Completing the square for Li₂H₄⁹⁺ as a flat double fork

Nucleus 1 (charge 3) is at (0,0,0.25); nucleus 2 (charge 3) is at (0,0,−0.25); nuclei 3,4 (charge 1) are at height z = 0.65, 0.25 from the z axis, at azimuths 0° and 180°; nuclei 5,6 (charge 1) are at height z = −0.65, 0.25 from the z axis, at azimuths 0° and 180°. They are held fixed. An electron in ℝ³, at distances r₁, …, r₆ from them, has H = −½Δ − 3/r₁ − 3/r₂ − 1/r₃ − 1/r₄ − 1/r₅ − 1/r₆ in atomic units. We bound its ground energy E from below by an inequality that holds point by point.

Bounds are rounded outwards (lower ones down, upper ones up), and the proved floor on W also leaves a small margin. Gaps, and the percentages of them closed, come from the printed numbers.

For any real vector field F, ‖∇ψ + Fψ‖² ≥ 0 shows that E is at least the infimum of W = V + ½div F − ½|F|², V being H's potential. With unit vectors uᵢ pointing away from the nuclei, div uᵢ = 2/rᵢ. So F = 3u₁ + 3u₂ + u₃ + u₄ + u₅ + u₆ cancels V exactly, but reaches |F| = 10 far away and proves only E ≥ −50.

The point group D₂h makes the sites within {1,2} and {3–6} equivalent. The distances are
site | to 1 | to 2 | to 3 | to 4 | to 5 | to 6
1 | 0 | 0.5 | 0.472 | 0.472 | 0.934 | 0.934
3 | 0.472 | 0.934 | 0 | 0.5 | 1.3 | 1.39

Keep those cusps but let F = Σ fᵢuᵢ weaken with tᵢ = rᵢ/(rᵢ + 0.6). Then V + ½div F = Σ [(fᵢ − Zᵢ)/rᵢ + ½uᵢ·∇fᵢ], Zᵢ being the charges. Tuning the coefficients, and then searching among round ones nearby, gives
f₁ = 3 − 3t₁ + 10.5t₁t₂ − 1.5t₁(t₃+t₄) + 3.5t₁(t₅+t₆),
f₃ = 1 − 3t₃ − 5t₃² + t₃t₁ − 1.5t₃t₂ + 0.5t₃t₄ + 0.5t₃t₅ + 0.5t₃t₆,
and the others by symmetry. Far away every t is 1, so Σ fᵢ = 2×14.5 + 4×(−6) = 5 and W = −12.5. At some nearer points, in floating point, with W from the two rounded columns before it:
point | all tᵢ | all fᵢ | V + ½div F | ½F² | W
centroid | 0.29 0.29 0.54 0.54 0.54 0.54 | 3.66 3.66 −1.70 −1.70 −1.70 −1.70 | −15.551 | 0.000 | −15.551
midway 1–3 | 0.28 0.54 0.28 0.41 0.65 0.66 | 4.76 3.24 −0.15 −0.99 −2.53 −2.63 | −10.236 | 5.453 | −15.689
midway 3–4 | 0.40 0.60 0.29 0.29 0.69 0.69 | 5.89 3.72 −0.22 −0.22 −2.99 −2.99 | −9.525 | 6.966 | −16.491
midway 1–5 | 0.44 0.18 0.59 0.61 0.44 0.49 | 3.17 3.80 −1.95 −2.11 −1.11 −1.53 | −12.687 | 4.896 | −17.583
midway 3–5 | 0.37 0.37 0.52 0.58 0.52 0.58 | 4.14 4.14 −1.57 −2.04 −1.57 −2.04 | −11.920 | 5.693 | −17.613
At a nucleus W stays finite, but can depend on the direction of approach: −16.96 ± 0.31 at 1 and −14.95 ± 1.81 at 3. The lowest value that a search finds is −17.953, at the distances 0.31, 0.54, 0.46, 0.72, 0.85, 1.0 from the nuclei. Points prove nothing between them, so interval arithmetic covers space, up to symmetry, with about 100000 boxes, and proves W ≥ −17.97 in all of them and beyond. Hence E ≥ −17.97.

W is concave in the coefficients, so tuning them is a convex problem. The proved floors below come from unrounded coefficients, tuned with a penalty on their size and a margin far away to spare boxes; the last column is the optimum without those, on sample points and uncertified. If ten million boxes give no proof, the penalty is raised, and the table counts only the last try. Gaps are measured from the top of −17.225 ≤ E ≤ −17.213, which 17 Sturmian shells give in 5.6 s.
terms in fᵢ | coefficients | E ≥ | gap/(−E) | boxes | time | optimum
tᵢ | 2 | −23.3 | 35% | 6000 | 0.6 s | −23.1
up to tᵢ² | 4 | −19.5 | 13% | 20000 | 0.7 s | −19.4
up to tᵢ⁴ | 8 | −18.9 | 9.8% | 60000 | 0.5 s | −18.8
up to tᵢ², tᵢtⱼ | 12 | −17.59 | 2.2% | 1000000 | 5.5 s | −17.57
up to tᵢ³, tᵢtⱼ | 14 | −17.37 | 0.91% | 3000000 | 10 s | −17.36
up to tᵢ⁴, tᵢtⱼ, tᵢ²tⱼ, tᵢtⱼ² | 32 | −17.292 | 0.46% | 7000000 | 26 s | −17.235

From the optimum −19.4, two more powers of tᵢ close 27% of the gap, and the products tᵢtⱼ instead close 84%. Leaving out one product and its symmetric partners lowers the optimum −17.57 to −17.89 for t₁t₂ (0.5 apart), −17.84 for t₁t₅ (0.934 apart), −17.65 for t₁t₃ (0.472 apart) and −17.65 for t₃t₅ (1.3 apart), but widens the fourth row's optimal gap by under a fifth for t₃t₄ (0.5 apart) or t₃t₆ (1.39 apart).